Seven protons and eight neutrons in the 0g9/2 shell with pairing and a quadrupole force: bounds on the lowest I = 9/2, T = 1/2 level

Seven protons and eight neutrons occupy one j = 9/2 orbit, a finite basis of 20 states, as in the simplest model of ⁹⁵Ag on a ⁸⁰Zr core. In MeV,
H = −1.5 n₀ − 0.88 n₁ − 0.65 n₂ − 0.35 n₃ − 0.02 n₄ + 0.29 n₅ + 0.48 n₆ + 0.48 n₇ + 0.18 n₈ − 0.55 n₉,
where n_J counts the pairs of angular momentum J = 0, …, 9 (isospin 1 for even J, 0 for odd). The pair energies are those of a quadrupole–quadrupole attraction, rounded, with a further 0.5 MeV of attraction for J = 0. Bound E, the lowest of the 19 levels with total spin I = 9/2 and isospin T = 1/2.

Bounds are rounded outwards (lower ones down, upper ones up), and the certificate's collected terms down. Gaps and percentages come from the printed numbers.

⟨H⟩ depends only on the mean n_J ≥ 0, so minimizing it under any conditions that every state obeys bounds E from below. There are 15·14/2 = 105 pairs, so E ≥ 105·(−1.5) = −157.5. Written as a sum over pairs, T² fixes Y = n₀ + n₂ + n₄ + n₆ + n₈ at T(T + 1)/2 + 3·15·13/8 = 147/2. Likewise I² fixes X = 2 n₁ + 6 n₂ + 12 n₃ + 20 n₄ + 30 n₅ + 42 n₆ + 56 n₇ + 72 n₈ + 90 n₉ at I(I + 1) + 15·13·j(j + 1) = 99/4 + 19305/4 = 4851. These sum rules give −80.54, at n₀ = 91/2, n₈ = 28 and n₉ = 63/2.

The square of the rank-k multipole operator (k = 2, …, 9) can't be negative. Recoupled into pairs, it is G_k = 15 + 2 Σ R_k(J) n_J ≥ 0, with R_k(J) = −10(−1)^J{9/2 9/2 J; 9/2 9/2 k} (a 6j symbol). The isovector one (k ≥ 1) is G′_k = 45 + 2 (Σ_(J even) − 3 Σ_(J odd)) R_k(J) n_J ≥ 0. The five holes form pairs too. In a channel of w = 2J + 1 (singlet) or 3(2J + 1) (triplet) states, reordering the operators counts h_J = n_J + w(1 − 2·15/20) ≥ 0 of them, so n₀ ≥ 3/2, n₁ ≥ 3/2, n₂ ≥ 15/2, n₃ ≥ 7/2, n₄ ≥ 27/2, n₅ ≥ 11/2, n₆ ≥ 39/2, n₇ ≥ 15/2, n₈ ≥ 51/2 and n₉ ≥ 19/2. The SO(5) quasi-spin Casimir gives n₀ = [(15 − v)(11 − v)/4 + t(t + 1) − 3/4]/10 at seniority v and reduced isospin t. State counting allows (v, t) = (1, 1/2), (3, 3/2), (3, 1/2) and (5, 1/2), with n₀ = 7/2, 27/10, 12/5 and 3/2, so n₀ ≤ 7/2.

Of these 28 inequalities the minimum violates 17. Each step imposes the violated one that raises the bound most. Only the closest runners-up are named, and bounds come from the unrounded minima.
1. G′₉ = 45 − (92378 n₀ + 226746 n₁ + 50388 n₂ + 81396 n₃ + 11628 n₄ + 11628 n₅ + 969 n₆ + 513 n₇ + 19 n₈ + 3 n₉)/46189 is −46.0 there. Imposing G′₉ ≥ 0 gives E ≥ −41.45, at n₀ ≈ 17.64, n₄ ≈ 38.58, n₈ ≈ 17.28 and n₉ = 63/2. In its place, G₃ (which was −85) would give −46.47, n₀ ≤ 7/2 would give −48.01 and G₉ (which was −76) would give −48.44.
2. G′₁ = 45 − (198 n₀ − 570 n₁ + 174 n₂ − 450 n₃ + 118 n₄ − 234 n₅ + 30 n₆ + 78 n₇ − 90 n₈ + 486 n₉)/99 is −175 there. Imposing G′₁ ≥ 0 gives E ≥ −22.69, at n₀ ≈ 18.06, n₄ ≈ 17.15, n₅ ≈ 18.07, n₈ ≈ 38.29 and n₉ ≈ 13.43. In its place, G₉ (which was −30) would give −23.95, G′₃ (which was −32) would give −32.03 and n₇ ≥ 15/2 would give −33.72.
3. G′₃ = 45 − (6006 n₀ − 13650 n₁ + 2093 n₂ + 1665 n₃ − 2429 n₄ + 8127 n₅ − 1120 n₆ − 4704 n₇ + 2940 n₈ + 5292 n₉)/3003 is −87.3 there. Imposing G′₃ ≥ 0 gives E ≥ −16.20, at n₀ ≈ 4.20, n₁ ≈ 1.01, n₃ ≈ 12.76, n₄ ≈ 36.34, n₈ ≈ 32.96 and n₉ ≈ 17.73. In its place, n₆ ≥ 39/2 would give −16.66.
4. Imposing n₆ ≥ 39/2 gives E ≥ −10.36, at n₀ ≈ 5.84, n₁ ≈ 0.910, n₃ ≈ 12.87, n₄ ≈ 22.81, n₆ = 39/2, n₈ ≈ 25.34 and n₉ ≈ 17.72. In its place, n₅ ≥ 11/2 would give −13.58.
5. Imposing n₅ ≥ 11/2 gives E ≥ −7.73, at n₀ ≈ 5.84, n₁ ≈ 2.99, n₃ ≈ 6.29, n₄ ≈ 22.82, n₅ = 11/2, n₆ = 39/2, n₈ ≈ 25.34 and n₉ ≈ 16.72. In its place, G₇ (which was −27) would give −8.65.
6. G₅ = 15 − (858 n₀ + 338 n₁ − 247 n₂ − 387 n₃ − 17 n₄ + 339 n₅ + 104 n₆ − 376 n₇ + 204 n₈ − 36 n₉)/429 is −12.2 there. Imposing G₅ ≥ 0 gives E ≥ −6.60, at n₀ ≈ 1.62, n₁ ≈ 3.25, n₂ ≈ 8.06, n₃ ≈ 6.00, n₄ ≈ 18.43, n₅ = 11/2, n₆ = 39/2, n₈ ≈ 25.89 and n₉ ≈ 16.75. In its place, G₇ (which was −18) would give −6.62.
7. Imposing n₇ ≥ 15/2 gives E ≥ −5.34, at n₀ ≈ 4.35, n₁ ≈ 2.57, n₂ ≈ 12.14, n₃ ≈ 3.50, n₄ ≈ 9.47, n₅ = 11/2, n₆ = 39/2, n₇ = 15/2, n₈ ≈ 28.04 and n₉ ≈ 12.43. In its place, G′₂ (which was −44) would give −5.58.
8. G₃ = 15 − (6006 n₀ + 4550 n₁ + 2093 n₂ − 555 n₃ − 2429 n₄ − 2709 n₅ − 1120 n₆ + 1568 n₇ + 2940 n₈ − 1764 n₉)/3003 is −9.6 there. Imposing G₃ ≥ 0 gives E ≥ −2.60, at n₀ ≈ 4.75, n₁ ≈ 1.11, n₂ ≈ 7.82, n₃ ≈ 5.14, n₄ ≈ 14.40, n₅ = 11/2, n₆ = 39/2, n₇ = 15/2, n₈ ≈ 27.03 and n₉ ≈ 12.25. In its place, n₄ ≥ 27/2 would give −3.18.
9. Imposing n₀ ≤ 7/2 gives E ≥ −2.25, at n₀ = 7/2, n₁ ≈ 2.85, n₂ ≈ 8.59, n₃ ≈ 3.18, n₄ ≈ 15.16, n₅ = 11/2, n₆ = 39/2, n₇ = 15/2, n₈ ≈ 26.75 and n₉ ≈ 12.47. In its place, G₇ (which was −2.7) would give −2.38.
10. Imposing n₃ ≥ 7/2 gives E ≥ −2.23, at n₀ = 7/2, n₁ ≈ 2.567, n₂ ≈ 8.820, n₃ = 7/2, n₄ ≈ 14.864, n₅ = 11/2, n₆ = 39/2, n₇ = 15/2, n₈ ≈ 26.816 and n₉ ≈ 12.433.
Now all 28 hold, and G′₉, G′₃ and G₅ are no longer tight. For a certificate, subtract the conditions with rounded multipliers, collect terms, and give all 105 pairs the lowest coefficient:
H ≥ H − 0.10514 G′₁ − 0.32246 h₆ − 0.55812 h₅ − 1.2437 h₇ − 0.28994 G₃ − 0.38932 (7/2 − n₀) − 0.068893 h₃ − 0.74465 (Y − 147/2) − 0.0095668 (X − 4851)
≥ 109.62380 − 1.06517 n₀ − 1.06519 n₁ − 1.06518 n₂ − 1.06519 n₃ − 1.06519 n₄ − 1.06520 n₅ − 1.06520 n₆ − 1.06522 n₇ − 1.06519 n₈ − 1.06519 n₉
≥ 109.62380 − 105·1.06522 ≥ −2.23.
Leaving out one group at a time, the linear program falls to −6.00 without the hole pairs, to −2.85 without the odd-rank G_k, to −2.58 without the G′_k and to −2.38 without seniority, and can spare the even-rank G_k.

Trial states in this sector bound E from above. The one of seniority 1, with n_J ≈ 3.50, 1.72, 7.95, 4.01, 14.32, 6.30, 20.68, 8.59, 27.05, 10.88, gives E ≤ 1.14. One of greatest G₂, with n_J ≈ 2.27, 2.13, 9.76, 4.16, 14.77, 5.69, 19.70, 7.52, 27.00, 11.99, gives E ≤ −0.39. The best I = 9/2, T = 1/2 vector in 275 determinants (60 ms), with n_J ≈ 2.59, 2.10, 9.37, 4.16, 14.75, 5.73, 19.78, 7.59, 27.00, 11.93, gives E ≤ −0.47. The best vector's excess of 1.76 MeV over −2.23 comes from the certificate's terms (multiplier times value in the unrounded state), led by 0.28994·1.97 for G₃ (32%), 0.10514·4.29 for G′₁ (26%), 0.38932·0.912 for (7/2 − n₀) (20%), 0.55812·0.227 for h₅ (7%) and 1.2437·0.0865 for h₇ (6%).

For O of the form a†a†a† (T1) or a†a†a (T2), the three-body terms of O†O + OO† ≥ 0 cancel, which leaves 49 matrix conditions on the n_J, of size ≤ 10. Step 10 violates 13, above all T2 at rank 11/2 and isospin 1/2. That one implies −52 n₀ + 91 n₁ − 36 n₂ + 113 n₃ − 14 n₄ + 62 n₅ − 2 n₆ + 20 n₇ + 13 n₈ − 60 n₉ ≥ 0, where step 10 has −24, and this cut alone gives −2.15. With all 49, a minimum (uncertified) has n_J ≈ 3.22, 2.18, 9.08, 4.15, 14.60, 5.50, 19.50, 7.50, 27.10, 12.17.
conditions | E ≥ | gap | time
sum rules | −80.54 | 1718% | <1 ms
linear program | −2.23 | 38% | 5 ms
+ T1 | −2.23 | 38% | 20 ms
+ T2 | −1.66 | 26% | 80 ms
Gaps to the upper bound are shares of the 4.66 MeV of binding below 4.19, the mean energy of all T = 1/2 states. So −1.66 ≤ E ≤ −0.47 MeV, with the lower bound from the T2 row, whose own certificate isn't printed.

Nearby spins have these numbers of levels, two lower bounds and upper bound.
I | levels | linear program | + T1, T2 | E ≤
1/2 | 5 | −2.03 | −1.51 | 2.04
3/2 | 9 | −2.12 | −1.65 | 1.41
5/2 | 14 | −2.07 | −1.61 | 0.92
7/2 | 17 | −2.00 | −1.55 | −0.73
9/2 | 19 | −2.23 | −1.66 | −0.47
11/2 | 20 | −1.81 | −1.34 | 0.09
13/2 | 21 | −1.68 | −1.19 | 0.43
15/2 | 19 | −1.54 | −1.03 | 1.23
The lowest T = 1/2 level lies at or below −0.73. Run on all 19 possible spins, listed or not, the linear program leaves I ≤ 21/2 for it, the least bound among the rest being −0.66 at I = 23/2. Adding T1 and T2 leaves I ≤ 17/2, the least bound among the rest being −0.66 at I = 23/2, where only the linear program was run.